Limits on short-range order in an alloy on the maple-leaf lattice

The infinite maple-leaf lattice consists of the integer points (x, y) with x + 3y not divisible by 7, with metric R² = x² + xy + y². A fraction θ of the sites hold solute atoms (n = 1), and the rest host atoms (n = 0). Each symmetry class of pairs has a mean P = ⟨nᵢnⱼ⟩ and a Warren–Cowley parameter α = (P − θ²)/(θ − θ²).

class | R² | example | pairs per site
1 | 1 | (1,0) to (2,0) | 1
1′ | 1 | (1,0) to (0,1) | 1
1″ | 1 | (0,1) to (1,1) | 1/2
2 | 3 | (−1,0) to (0,1) | 1

Bound α₂ from both sides, over all arrangements with (θ, α₁, α₁′, α₁″) = (1/6, 0.05, 0.35, 0.5), (1/6, −0.15, 0.8, −0.15) or (1/2, 0.7, −1, −0.7).

An inequality that holds in every state of a small cluster can be averaged over all the cluster's symmetry images. That makes it a linear constraint on the moments (θ, P₁, P₁′, P₁″, P₂) in any configuration, periodic or not. Below, a, b, c, … are the values on a cluster's sites, in order, and brackets give the classes of their pairs. Coexisting domains of periodic structures attain any weighted mean of their moments.

For (1/6, 0.05, 0.35, 0.5), P = (1 + 5α)/36.
Trivially P₁ ≥ 0, so α₁ ≥ −1/5. Let I be the pure host, with moments (0, 0, 0, 0, 0). Let II be solute atoms only at (2,−2), (4,−2), (−2,−1), (0,−1), (2,0), (−2,1), (0,1), (3,1), (−1,3), (2,3), (4,3), (0,4), with periods (7,0), (0,7) (42-site cell), with moments (2/7, 0, 0, 0, 0). The mixture (5/12) I + (7/12) II attains it.
On the pair a (1,0), b (2,0) [in class 1], L₁ = ⟨b(1−a)⟩ = θ − P₁ ≥ 0.
P₁ = θ − L₁ ≤ 1/6, so α₁ ≤ 1. Let III be the pure solute, with moments (1, 1, 1, 1, 1). The mixture (5/6) I + (1/6) III attains it.

Now fix α₁ = 0.05, so that P₁ = 5/144.
Trivially P₁′ ≥ 0, so α₁′ ≥ −1/5. Let IV be solute atoms only where 2x − y ≡ 1, 6 mod 7 (6-site cell), with moments (1/3, 0, 0, 1/3, 0). Let V be solute atoms only at (0,−2), (1,−2), (3,−2), (0,−1), (−6,0), (−5,0), (−3,0), (3,0), (0,1), (2,1), (3,1), (5,1), (6,1), (−3,2), (−1,2), (0,2), (5,2), (1,3), (0,4), (1,4), with periods (9,−3), (3,6) (54-site cell), with moments (10/27, 1/3, 0, 0, 1/9). The mixture (221/432) I + (83/216) IV + (5/48) V attains it.
On (1,0), (0,1) [in class 1′], L₂ = ⟨a(1−b)⟩ = θ − P₁′ ≥ 0.
P₁′ = θ − L₂ ≤ 1/6, so α₁′ ≤ 1. Let VI be solute atoms only where x − 4y ≡ 1, 4, 5, 16, 17, 20 mod 21 (18-site cell), with moments (1/3, 0, 1/3, 0, 1/3). The mixture (41/72) I + (19/48) VI + (5/144) III attains it.

Now fix α₁′ = 0.35, so that P₁ = 5/144 and P₁′ = 11/144.
Trivially P₁″ ≥ 0, so α₁″ ≥ −1/5. Let VII be solute atoms only where x − y ≡ 0 mod 3 (18-site cell), with moments (1/3, 0, 0, 0, 1/3). The mixture (221/432) I + (67/432) VII + (11/48) VI + (5/48) V attains it.
On the equilateral triangle a (1,0), b (0,1), c (1,1) [ac in class 1; ab in 1′; bc in 1″], the integer N = a−b+c has ⟨N⟩ = θ and ⟨N²⟩ = 3θ + 2P₁ − 2P₁′ − 2P₁″, so N(N−1) ≥ 0 gives L₃ = θ + P₁ − P₁′ − P₁″ ≥ 0.
P₁″ = θ + P₁ − P₁′ − L₃ ≤ 1/8, so α₁″ ≤ 7/10. Let VIII be host atoms only where 2x − y ≡ 3, 4 mod 7 (6-site cell), with moments (2/3, 1/3, 1/3, 2/3, 1/3). The mixture (29/48) I + (1/6) IV + (1/8) VI + (5/48) VIII attains it.

Now fix α₁″ = 0.5, so that P₁ = 5/144, P₁′ = 11/144 and P₁″ = 7/72.
Trivially P₂ ≥ 0, so α₂ ≥ −1/5. Let IX be solute atoms only where 2x − y ≡ 1, 6, 9, 12 mod 14 (12-site cell), with moments (1/3, 0, 1/6, 1/6, 0). Let X be solute atoms only where x − 4y ≡ 1, 2, 3, 5, 13, 18 mod 21 (18-site cell), with moments (1/3, 1/6, 1/6, 0, 0). Let XI be solute atoms only at (2,−1), (1,0), (2,0), (5,0), (0,1), (1,1), (5,1), (0,2), with periods (6,−2), (2,4) (24-site cell), with moments (1/3, 1/4, 1/6, 1/4, 0). The mixture (1/2) I + (1/24) IV + (5/16) IX + (1/48) X + (1/8) XI attains it.
On (−1,0), (0,1) [in class 2], L₄ = ⟨b(1−a)⟩ = θ − P₂ ≥ 0.
P₂ = θ − L₄ ≤ 1/6, so α₂ ≤ 1. Let XII be solute atoms only where x − 4y ≡ 1, 3, 4, 6, 12, 16 mod 21 (18-site cell), with moments (1/3, 0, 0, 1/3, 1/3). The mixture (41/72) I + (1/12) VII + (3/16) XII + (1/8) VI + (5/144) III attains it. These bounds on α₂ span 100% of a lone pair's range, −1/5 to 1.

For (1/6, −0.15, 0.8, −0.15), P = (1 + 5α)/36, so P₁ = 1/144, P₁′ = 5/36 and P₁″ = 1/144.
On (1,0), (−1,1), (0,1) [ac, bc in 1′; ab in 2], (a+b−c)(a+b−c−1) ≥ 0 gives L₅ = θ − 2P₁′ + P₂ ≥ 0.
P₂ = 2P₁′ + L₅ − θ ≥ 1/9, so α₂ ≥ 3/5. Let XIII be solute atoms only where 2x − y ≡ 2, 6 mod 7 (6-site cell), with moments (1/3, 0, 1/6, 0, 0). The mixture (37/72) I + (1/6) XIII + (5/16) VI + (1/144) III attains it.
P₂ = θ − L₄ ≤ 1/6, so α₂ ≤ 1. The mixture (37/72) I + (1/12) VII + (19/48) VI + (1/144) III attains it. These bounds on α₂ span 33% of a lone pair's range, −1/5 to 1. They rule out α₂ = 0.

For (1/2, 0.7, −1, −0.7), P = (1 + α)/4, so P₁ = 17/40, P₁′ = 0 and P₁″ = 3/40.
On the sites of L₅, (a+b+c−1)(a+b+c−2) ≥ 0 gives L₆ = 1 − 3θ + 2P₁′ + P₂ ≥ 0.
P₂ = 3θ + L₆ − 1 − 2P₁′ ≥ 1/2, so α₂ ≥ 1. Let XIV be solute atoms only where 2x − y ≡ 1, 2, 5, 6, 10, 11 mod 14 (12-site cell), with moments (1/2, 1/6, 0, 1/3, 1/2). Let XV be solute atoms only where 2x − y ≡ 3, 5, 6 mod 7 (6-site cell), with moments (1/2, 1/2, 0, 0, 1/2). The mixture (9/40) XIV + (31/40) XV attains it.
P₂ = θ − L₄ ≤ 1/2, so α₂ ≤ 1. The mixture (9/40) XIV + (31/40) XV attains it. That forces α₂ = 1.

The searches whose results were kept took 0.04 s, with candidate clusters and inequalities already listed.